Density-matrix conditions for a 2×6 ladder in the attractive Hubbard model

The 12 sites have one orbital each, and the 16 bonds are 1–2–3–4–5–6, 7–8–9–10–11–12, 1–7, 2–8, 3–9, 4–10, 5–11 and 6–12. The Hamiltonian is H = −Σ tᵢⱼhᵢⱼ + U Σ nᵢ↑nᵢ↓, where hᵢⱼ = Σσ (c†ᵢσ cⱼσ + h.c.) hops along a bond. The hopping tᵢⱼ is 0.3 on 2–3, 4–5, 8–9 and 10–11, and 1 on the other bonds, with U = −4.

We bound E₀, the lowest energy of this finite lattice model with 10 electrons and any spin, by minimizing ⟨H⟩ under conditions that every two-electron density matrix obeys. The dual solutions are verified in interval arithmetic.

Bounds are rounded outwards (lower ones down, upper ones up, after a tiny safety margin that can shift even round values). Gaps, gains and their percentages come from the printed numbers.

The one-electron levels are ±2.222, ±2.022, ±1.800, ±0.222, ±0.200 and ±0.022, so 10 free electrons close a shell below a gap of 0.178. The best determinant found gives E₀ ≤ −24.776 and a Lanczos vector of spin 0 over 627,264 determinants gives E₀ ≤ −26.132, a correlation energy of 1.356.

Averaged over spin rotations and the four permutations of the sites that preserve H, the one- and two-electron density matrices have 1428 distinct entries, which fix ⟨H⟩ and are tied by ⟨Σnᵢ⟩ = 10 and ⟨c†c(Σnᵢ − 10)⟩ = 0. Condition D asks for ⟨A†A⟩ ≥ 0 for every combination A of products cc, which gives blocks of 78 singlet and 66 triplet pairs. Alone, it lets all 45 electron pairs take the ground state of two electrons with the one-body terms divided by 9. That energy is at least −4.0256 for a singlet and −0.4717 for a triplet, so E₀ ≥ 45×(−4.0256) = −181.1520. This puts 2.07 electrons in one orbital.

Q does the same for c†c†, and G for c†c less a constant, with 144 charge and 144 spin operators. T1 and T2 ask for ⟨A†A + AA†⟩ ≥ 0 with A made of ccc or of c†cc, in which three-electron terms cancel. Here their terms lie on at most two sites or on one of the 28 connected triples. Symmetry splits the blocks further.

conditions | largest block | seconds | E₀ ≥ | gap/correlation energy
DQ | 24 | 3.2 | −181.117 | 11430%
DG | 36 | 5.2 | −26.729 | 44%
DQG | 36 | 7.6 | −26.542 | 30%
DQG + T1 | 47 | 10 | −26.431 | 22%
DQG + T2 terms within a bond | 36 | 9.1 | −26.542 | 30%
DQG + T2 terms on any two sites | 102 | 8.9 | −26.353 | 16%
DQG + T1 + T2 | 144 | 18 | −26.296 | 12%

The optima found violate the missing conditions by these lowest eigenvalues, for A with a unit vector of coefficients over distinct products of spin orbitals.

optimum | Q (singlet, triplet) | G (charge, spin) | T1 (spin ½, 3/2) | T2 (spin ½, 3/2)
D | −0.93, −0.85 | −7.3, −8.3 | −1.7, −1.7 | −8.3, −8.3
DQ | imposed | −4.0, −4.0 | −0.41, −0.33 | −4.0, −4.0
DG | −0.14, −0.0083 | imposed | −0.11, −0.039 | −0.10, −0.027
DQG | imposed | imposed | −0.048, −0.031 | −0.049, −0.025
DQG + T1 | imposed | imposed | imposed | −0.036, −0.019

A most violated T2 operator at the DQG optimum has 8%, 71% and 21% of its weight on one, two and three sites. Of the 0.246 that T1 and T2 gain together, T1 alone brings 45% and T2 within bonds 0%. Taking one block out of DQG lowers its unrounded bound by 154.096 for G's spin block, 0.182 for Q's singlets, 0.092 for D's singlets, 0.081 for G's charge block and 0.003 for D's triplets, and by under 0.001 for Q's triplets. Some of the uncertified optimal moments compare with the symmetry-averaged trial state's as follows.

moment | DQ | DQG | all five | trial state
⟨n₁⟩ | 0.837 | 0.824 | 0.834 | 0.873
⟨n₂⟩ | 0.830 | 0.822 | 0.839 | 0.871
⟨n₃⟩ | 0.833 | 0.855 | 0.827 | 0.756
⟨n₁↑n₁↓⟩ | 3.749 | 0.340 | 0.341 | 0.360
⟨n₂↑n₂↓⟩ | 3.715 | 0.337 | 0.342 | 0.359
⟨n₃↑n₃↓⟩ | 3.730 | 0.353 | 0.335 | 0.297
⟨h₁₂⟩ | 0.163 | 0.819 | 0.812 | 0.813
⟨h₁₇⟩ | 0.164 | 0.817 | 0.811 | 0.812
⟨h₂₃⟩ | 0.044 | 0.347 | 0.309 | 0.205
⟨h₂₈⟩ | 0.162 | 0.768 | 0.781 | 0.782
⟨h₃₄⟩ | 0.163 | 0.822 | 0.817 | 0.807
⟨S₁·S₂⟩ | −0.014 | −0.045 | −0.048 | −0.051
⟨S₁·S₇⟩ | −0.014 | −0.046 | −0.048 | −0.051
⟨S₂·S₃⟩ | −0.001 | −0.007 | −0.007 | −0.004
⟨S₂·S₈⟩ | −0.013 | −0.041 | −0.045 | −0.048
natural occupation 4 | 0.851 | 1.025 | 0.958 | 0.861
natural occupation 5 | 0.850 | 0.975 | 0.919 | 0.841
natural occupation 6 | 0.833 | 0.690 | 0.738 | 0.798
natural occupation 7 | 0.829 | 0.631 | 0.684 | 0.764

As the electron number N varies, the first three rungs give these lower bounds.

N | best determinant | trial spin | E₀ ≤ | DQ | DG | DQG | last gap/correlation energy
6 | −15.454 | 0 | −17.480 | −61.241 | −17.509 | −17.507 | 1.3%
7 | −17.016 | 1/2 | −18.626 | −85.206 | −20.096 | −19.954 | 82%
8 | −20.123 | 0 | −21.830 | −113.180 | −22.397 | −22.184 | 21%
9 | −21.664 | 1/2 | −22.923 | −145.161 | −24.601 | −24.378 | 116%
10 | −24.776 | 0 | −26.132 | −181.117 | −26.729 | −26.542 | 30%
11 | −26.021 | 1/2 | −27.180 | −220.880 | −28.792 | −28.665 | 128%
12 | −29.428 | 0 | −30.391 | −264.001 | −30.802 | −30.718 | 34%